Bosons with frustrated hopping on the zigzag chain at filling 1/3

Each site of the infinite zigzag chain (short bonds join i to i + 1, and long bonds i to i + 2) holds any number of bosons, n = b†b. A site has 2 short bonds and 2 long bonds.
H = Σ_short K_ij + 0.1 Σ_long K_ij + Σ u_i, with K_ij = b_i†b_j + h.c. and u = 8n(n − 1).
Bound e, the lowest energy per site at mean density ⟨n⟩ = 1/3.

Bounds and percentage ranges are rounded outwards (lower ends down, upper ends up). Gaps and other percentages come from the printed numbers.

Anderson's bound writes H as a sum of overlapping cluster Hamiltonians h, each at least its lowest level. A chemical potential handles the density: replacing u by v = u + 2.2n shifts e by 11/15. Each h conserves N = Σ n, so small N can be diagonalized (levels at or near the minimum are rounded down, to certified floors). For the tail of large N, h is bounded by a sum of one-site floors, since ±K_ij ≤ n_i + n_j.
A short bond has h = K₁₂ + (5/11)(v₁ + v₂). On |0, 2⟩, |1, 1⟩, |2, 0⟩ it is [102/11, √2, 0; √2, 2, √2; 0, √2, 102/11]. For N = 0…2 the lowest levels are 0, −0.0001, 1.486. For whole n the floor is (40/11)n² − (40/11)n ≥ 0 on each end, so h ≥ 0 for all N.
A long bond has 0.1 times the h of a short bond.
So e ≥ −11/15 − 0.0001 − 0.0001 ≥ −0.734.

For the star of bonds around a site, let h be 0.5u + 0.79n at the centre, plus the mean of 0.36u + 0.56n + K over its 2 short neighbours, plus the mean of 0.14u + 0.02n + 0.1K over its 2 long neighbours. For N = 0…5 the lowest levels are 0, −0.2239, −0.2248, −0.21, −0.016, 0.853. For whole n the floor is 4n² − 4.31n ≥ n − 1.31 on the centre, 1.44n² − 1.66n ≥ n − 1.22 on each of 2 tips and 0.56n² − 0.6n ≥ n − 1.04 on each of 2 tips, so h ≥ N − 5.83, which is at least 0.17 from N = 6 on. The stars add up to H with u replaced by u + 1.37n, so e ≥ −137/300 − 0.2248 ≥ −0.682.

Trial states bound e from above. The best Gutzwiller product of one-site states that was found has probabilities P(0), P(1), … ≈ 0.668, 0.330, 0.002, <0.001, … with |⟨b⟩| = 0.50; its phases are optimized over a 2-site cell. From its unrounded amplitudes, on-site energy 0.027 and hopping −0.455 give e ≤ −0.428. Products of clusters of 2 sites, holding 1/2 of the short bonds, give −0.465. Matrix-product states of bond dimension 2, 4, 8 and 12 give −0.515, −0.520, −0.521 and −0.521.

In the table, a cluster's bonds first have equal weights within a class, each with its share of its ends. Then each u, n and bond gets its own weight. The chemical potential is optimized for every entry. Sectors up to the listed N (lower for a row's smaller clusters) are certified one by one. A double star is a bond and every bond that touches it. A star's rim is the bonds among its tips. 'With all neighbours' adds every adjacent site, and all bonds among them. An asterisk means that the tail's floor is reached, so a higher N could do better. Gaps from the reweighted bounds to −0.521 are relative to T = 0.530, the size of the hopping energy in the matrix-product state.
clusters | sites | N ≤ | states in the largest sector | e ≥ (equal) | e ≥ (reweighted) | gap | seconds
bonds | 2, 2 | 24 | 25 | −0.734 | −0.734 | 40% | 0.2
pairs of adjacent bonds of one class | 3, 3 | 4 | 15 | −0.734 | −0.734 | 40% | 0.07
triangles | 3 | 4 | 15 | −0.612 | −0.601 | 15% | 0.04
two triangles on one bond | 4 | 5 | 56 | −0.556 | −0.550 | 5.5% | 0.09
stars | 5 | 7 | 330 | −0.696 | −0.682 | 30% | 0.4
stars with their rims | 5 | 6 | 210 | −0.558 | −0.541 | 3.8% | 0.2
6 consecutive sites | 6 | 7 | 792 | −0.564 | −0.541* | 3.8% | 1
double stars | 6, 7 | 8 | 3003 | −0.639* | −0.542* | 4.0% | 13
triangles with all neighbours | 7 | 8 | 3003 | −0.547 | −0.533* | 2.3% | 12
bonds with all neighbours | 6, 7 | 8 | 3003 | −0.554 | −0.533* | 2.3% | 16

For the triangles with all neighbours, leaving the weights of n, of u or of the bonds unoptimized gives −0.538, −0.534 or −0.541. With all weights free, also making equivalent sites agree on every P(n) up to n = 4 adds nothing visible. Thus −0.533 ≤ e ≤ −0.521, and the Gutzwiller bound is too high by 17% to 20% of T.

With the hopping scaled by s, using reweighted triangles with all neighbours:
s | e ≥ | Gutzwiller e ≤ | its largest |⟨b⟩|
1/4 | −0.132 | −0.101 | 0.48
1/2 | −0.265 | −0.207 | 0.49
3/4 | −0.399 | −0.316 | 0.50
5/4 | −0.669 (limited by the tail) | −0.543 | 0.51
3/2 | −0.805 (limited by the tail) | −0.661 | 0.52
2 | −1.080 (limited by the tail) | −0.905 | 0.53
As e is concave in s, the true hopping energy at s = 1 is at least (−1.08 + 0.521)/1 = −0.559 and at most (−0.521 + 0.132)/0.75 < −0.518.